Cutting a C₂₂H₁₆ hydrocarbon with four hexagons into fragments: lower bounds in the Hubbard model

The molecule is C₂₂H₁₆, with the SMILES C=C1C=CC=CC1=CC1=CC=CC2=CC3=CC=CC=C3C=C12. Its 22 carbons, numbered in that order, have one π orbital each, and the 25 bonds are 1–2–…–22, 2–7, 9–22, 13–22 and 15–20. The Hamiltonian is H = −t Σ hᵢⱼ + U Σ nᵢ↑nᵢ↓, where hᵢⱼ = Σσ (c†ᵢσ cⱼσ + h.c.) hops along a bond. Here t = 1 and U = 4, so energies are in units of t.

We bound E₀, the lowest energy of this finite lattice model with 22 π electrons, using interacting pieces of at most six atoms.

Bounds are rounded outwards (lower ones down, upper ones up), unless marked “about”. Gaps and percentages come from the printed numbers.

From above, the best determinant found, which breaks spin symmetry with |n↑ − n↓| up to 0.89, gives −11.533 and a matrix-product state of bond dimension 300 gives E₀ ≤ −13.979, with a hopping energy of −23.9. For a lower bound, put xᵢ = nᵢ − 1 and qᵢ = xᵢ²/2. Since Σxᵢ = 0, the on-site terms equal 4Σqᵢ. If H is cut into pieces, E₀ is at least the sum of their lowest eigenvalues, each taken over all electron numbers N and spins S (Anderson's bound).

Start with the stars (an atom and its neighbours). A piece that lies inside a larger one is dropped. Each term is shared equally among those of the 21 pieces that contain it. Like pieces share a row.

piece | how many | N, S | energy ≥
−h₁₂ − (1/2)(h₂₃ + h₂₇) + 4q₁ + (4/3)(q₂ + q₃) + q₇ | 1 | 4, 1 | −1.4254
−(1/2)(h₂₃ + h₃₄) + (4/3)(q₂ + q₃ + q₄) | 6 | 3, 1/2 | −0.7932
−(1/2)(h₂₇ + h₆₇ + h₇₈) + (4/3)(q₂ + q₆ + q₈) + q₇ | 1 | 4, 1 | −1.0868
−(1/2)(h₅₆ + h₆₇) + (4/3)(q₅ + q₆) + q₇ | 5 | 3, 1/2 | −0.8247
−(1/2)(h₇₈ + h₈₉) + q₇ + q₉ + (4/3)q₈ | 3 | 3, 1/2 | −0.8558
−(1/2)(h₈₉ + h₉,₁₀ + h₉,₂₂) + (4/3)(q₈ + q₁₀) + q₉ + q₂₂ | 4 | 4, 1 | −1.1152
−(1/2)(h₉,₂₂ + h₁₃,₂₂ + h₂₁,₂₂) + q₉ + q₁₃ + q₂₂ + (4/3)q₂₁ | 1 | 4, 1 | −1.1430

So E₀ ≥ −1.4254 − 6×0.7932 − 1.0868 − 5×0.8247 − 3×0.8558 − 4×1.1152 − 1.1430 = −19.5661. The pieces' ground states disagree: ⟨h₂₃⟩ is 0.76 in {1, 2, 3, 7} but 1.22 in {2, 3, 4} (the trial state has 0.80), and ⟨q₇⟩ is 0.056 in {1, 2, 3, 7} but 0.175 in {2, 6, 7, 8} (the trial state has 0.126). Moving a little of a term to the piece where it contributes the higher energy raises the sum.

The next table tunes the shares, then adds a free-electron piece that spans the whole graph (its minimum is −Σ|one-electron levels|), and then lets overlapping pieces trade terms Sᵢ·Sⱼ, xᵢxⱼ and longer hops that cancel in the sum. A linking piece is a bond that those rings miss, with its neighbours if that makes at most six.

pieces | how many | atoms in each | equal | tuned | free piece | trades | gap/hopping energy | seconds
bonds | 25 | 2 | −32.73 | −32.63 | −24.83 | −24.83 | 45% | 4.8
stars | 21 | 3–4 | −19.57 | −16.99 | −16.99 | −16.87 | 12% | 6.2
connected triples | 35 | 3 | −21.53 | −19.59 | −19.21 | −19.17 | 22% | 14
hexagons with linking pieces | 7 | 4–6 | −17.65 | −16.49 | −16.46 | −16.24 | 9.5% | 19
connected sets of four | 55 | 4 | −21.29 | −16.58 | −16.58 | −15.99 | 8.4% | 93
bonds with all their neighbours | 24 | 4–6 | −19.08 | −16.11 | −16.11 | −15.49 | 6.3% | 69

For the bonds with all their neighbours, the three steps remove 58%, 0% and 12% of the equal shares' gap. The connected sets of four end above the hexagons with linking pieces, although the latter have up to six atoms. Without the free piece, the tuned bonds do worse than simply dropping U, which gives about −29.83.

Here is a whole certificate on the hexagons with linking pieces, with the shares from the column “tuned” rounded. A piece's slack is its mean in the trial state less its bound.

piece | copies | N, S | energy ≥ | slack
−h₁₂ − 0.6h₂₃ − 0.5h₂₇ + 4(q₁ + q₂) + 0.1q₃ − 0.1q₇ | 1 | 3, 1/2 or 5, 1/2 | −1.297 | 0.103
−0.4(h₂₃ + h₆₇) + 0.1h₂₇ − (h₃₄ + h₄₅ + h₅₆) − 0.1(q₂ + q₇) + 3.9q₃ + 4(q₄ + q₅) + 3.7q₆ | 1 | 6, 0 | −2.353 | 0.188
−0.6(h₂₇ + h₆₇) − 0.8h₇₈ − 0.1h₈₉ + 0.1q₂ + 0.3q₆ + 4.4q₇ + 2q₈ − 0.1q₉ | 1 | 4, 1 or 6, 1 | −1.288 | 0.225
−0.2h₇₈ − 0.9(h₈₉ + h₉,₂₂) − 0.7h₉,₁₀ − 0.2q₇ + 2q₈ + 4.4q₉ + 0.2q₁₀ + 0.7q₂₂ | 1 | 5, 1/2 | −1.866 | 0.370
−0.3h₉,₁₀ − 0.1h₉,₂₂ − (h₁₀,₁₁ + h₁₁,₁₂ + h₁₂,₁₃) − 0.5h₁₃,₂₂ − 0.3q₉ + 3.8q₁₀ + 4(q₁₁ + q₁₂) + 2.1q₁₃ + 0.9q₂₂ | 1 | 6, 0 | −2.577 | 0.450
−(h₁₃,₁₄ + h₁₄,₁₅ + h₂₀,₂₁ + h₂₁,₂₂) − 0.5h₁₃,₂₂ − 0.4h₁₅,₂₀ + 1.9(q₁₃ + q₁₅ + q₂₀) + 4(q₁₄ + q₂₁) + 2.4q₂₂ | 1 | 6, 0 | −3.531 | 0.782
−(h₁₅,₁₆ + h₁₆,₁₇ + h₁₇,₁₈ + h₁₈,₁₉ + h₁₉,₂₀) − 0.6h₁₅,₂₀ + 2.1(q₁₅ + q₂₀) + 4(q₁₆ + q₁₇ + q₁₈ + q₁₉) | 1 | 6, 0 | −3.744 | 0.558

So E₀ ≥ −1.297 − 2.353 − 1.288 − 1.866 − 2.577 − 3.531 − 3.744 = −16.656. The slacks add up to 2.676, which is this certificate's gap up to rounding, and 29% of that lies in the piece on {13, 14, 15, 20, 21, 22}. The best entry in the table of all the cuts gives −15.49 ≤ E₀ ≤ −13.979.